19 strictly correlated electrons in a three-dimensional harmonic dot

In continuous three-dimensional space, 19 electrons have the angle-averaged density ρ of oscillator orbitals of unit length, with four internal states. By radial nodes and angular momentum, the occupations are 4 in (0, 0), 12 in (0, 1) and 3 in (1, 0). Pairs at distance d repel with w = 1/d. V is the least mean repulsion of any plan, a joint distribution of the 19 positions with density ρ.

Bounds on V are rounded outwards (lower ones down, upper ones up), and percentages come from the printed numbers unless stated otherwise. Each ⟨1/r⟩_k is rounded up.

A simple plan puts electron k in the k-th concentric shell of unit charge, in a random direction. By Newton's theorem it sees the inner ones as central charges, so V ≤ Σ(k − 1)⟨1/r⟩_k ≤ 1·1.55 + 2·1.27 + 3·1.11 + 4·0.991 + 5·0.908 + 6·0.842 + 7·0.787 + 8·0.740 + 9·0.699 + 10·0.662 + 11·0.628 + 12·0.596 + 13·0.565 + 14·0.535 + 15·0.505 + 16·0.473 + 17·0.435 + 18·0.375 ≤ 103.5.

Upper bounds. The mean number N(r) within r is 1, 2, … at r = 0.564, 0.730, 0.855, 0.962, 1.06, 1.15, 1.23, 1.31, 1.39, 1.47, 1.55, 1.64, 1.72, 1.82, 1.92, 2.05, 2.20, 2.42. Cut ρ into 1900 thin shells of equal weight, deal them into 100 equally likely configurations, optimize each one's angles and rotate it at random. Placing electrons at N(r) = t, 1 + t, 2 + t, … for 0 < t < 1 gives V ≤ 91.223, the zigzag t, 2 − t, 2 + t, 4 − t, 4 + t, … gives 91.147, and annealing the deal gives 91.120 (12 s).

Lower bounds. Suppose w ≥ g = u(r) + u(r′) + Σ_{l≤L} K_l(r, r′) P_l(cos θ) at all radii and mutual angles θ, where each kernel K_l is positive semidefinite. Summed over all pairs and self-pairs, its term is a sum of squared multipole moments, which average at least those of ρ (zero for l > 0). So V ≥ 18∫ρu + ½∬ρρK₀ − ½Σ∫ρK_l(r, r). A semidefinite program finds g in 20 radial splines, and interval arithmetic checks it everywhere, lowering it slightly where needed. Gaps to the best plan are relative to its repulsion:
L | unknowns | V ≥ | gap | time | g at r = r′ = 1.4
0 | 210 | 63.931 | 30% | 5 s | 0.357
1 | 420 | 84.166 | 7.6% | 7 s | 0.504 + 0.221 cos θ
2 | 630 | 88.555 | 2.8% | 9 s | 0.551 + 0.296 cos θ + 0.102 P₂
3 | 840 | 90.516 | 0.66% | 11 s | 0.584 + 0.361 cos θ + 0.178 P₂ + 0.069 P₃
4 | 1050 | 90.961 | 0.17% | 13 s | 0.599 + 0.391 cos θ + 0.220 P₂ + 0.101 P₃ + 0.031 P₄
6 | 1470 | 91.030 | 0.099% | 24 s | 0.607 + 0.407 cos θ + 0.242 P₂ + 0.122 P₃ + 0.048 P₄ + 0.011 P₅
8 | 1890 | 91.031 | 0.098% | 26 s | 0.607 + 0.407 cos θ + 0.242 P₂ + 0.122 P₃ + 0.048 P₄ + 0.012 P₅
Terms of g under 0.0005 in size are left out.

So 91.031 ≤ V ≤ 91.120. What follows is uncertified. In the best plan, multipole fluctuations account for 3% of the unrounded gap (l = 1), 8% (l = 2), 3% (l = 3), 7% (l = 4) and 6% (l = 5). The rest is any other l, w − g on the plan's pairs, and discretization.

The bound's derivative approximates the Kantorovich potential v = δV/δρ; a trap −v would balance the repulsion. The last three columns are averages over the best plan, for an electron at r and for the count within r:
r | N(r) | ρ | v − v(2.8) | r² × outward force | distance to nearest neighbour | count's variance
0.32 | 0.20 | 1.4 | 7.63 | 0.17 | 1.0 | 0.2
0.47 | 0.60 | 1.3 | 7.33 | 0.51 | 1.0 | 0.2
0.81 | 2.62 | 0.99 | 6.34 | 2.24 | 1.0 | 1.1
1 | 4.39 | 0.83 | 5.66 | 3.74 | 1.0 | 0.6
1.2 | 6.64 | 0.66 | 4.89 | 5.60 | 1.1 | 1.1
1.4 | 9.10 | 0.51 | 4.11 | 7.62 | 1.1 | 0.9
1.5 | 10.35 | 0.44 | 3.73 | 8.56 | 1.2 | 0.4
1.7 | 12.73 | 0.31 | 2.99 | 10.29 | 1.3 | 1.6
1.9 | 14.78 | 0.20 | 2.31 | 11.71 | 1.4 | 0.7
2.1 | 16.39 | 0.12 | 1.70 | 12.90 | 1.5 | 1.0
2.6 | 18.46 | 0.024 | 0.419 | 14.92 | 1.8 | 0.4
2.8 | 18.75 | 0.010 | 0 | 15.46 | 2.0 | 0.2

How closely the rounded series for g follow w at r = r′ = 1.4 (rounded and not yet lowered, they can slightly exceed it):
θ | w | L = 1 | L = 2 | L = 4 | L = 8
15° | 2.736 | 0.717 | 0.929 | 1.277 | 1.355
30° | 1.380 | 0.695 | 0.871 | 1.109 | 1.149
45° | 0.933 | 0.660 | 0.786 | 0.900 | 0.910
60° | 0.714 | 0.615 | 0.686 | 0.714 | 0.714
75° | 0.587 | 0.561 | 0.587 | 0.582 | 0.585
90° | 0.505 | 0.504 | 0.500 | 0.501 | 0.504
105° | 0.450 | 0.447 | 0.434 | 0.449 | 0.450
120° | 0.412 | 0.394 | 0.390 | 0.411 | 0.412
150° | 0.370 | 0.313 | 0.358 | 0.366 | 0.370
180° | 0.357 | 0.283 | 0.357 | 0.358 | 0.356

Each program's dual is a relaxed pair distribution. In any plan 19 + 2⟨Σ_{i<j} P_l(cos θ)⟩ is a mean square, but these distributions need to keep it nonnegative only for l ≤ L:
l | L = 1 | L = 2 | L = 4 | L = 8 | plan
1 | 0.2 | 0.04 | 0.1 | 0.1 | 0.1
2 | −147 | 1.4 | 0.2 | 0.2 | 0.2
3 | 45 | −145 | 4 | 2.8 | 2.7
4 | 138 | 137 | 5 | 7 | 5
5 | −13 | 10 | −35 | 1.5 | 1.8
6 | −72 | 109 | 107 | 41 | 42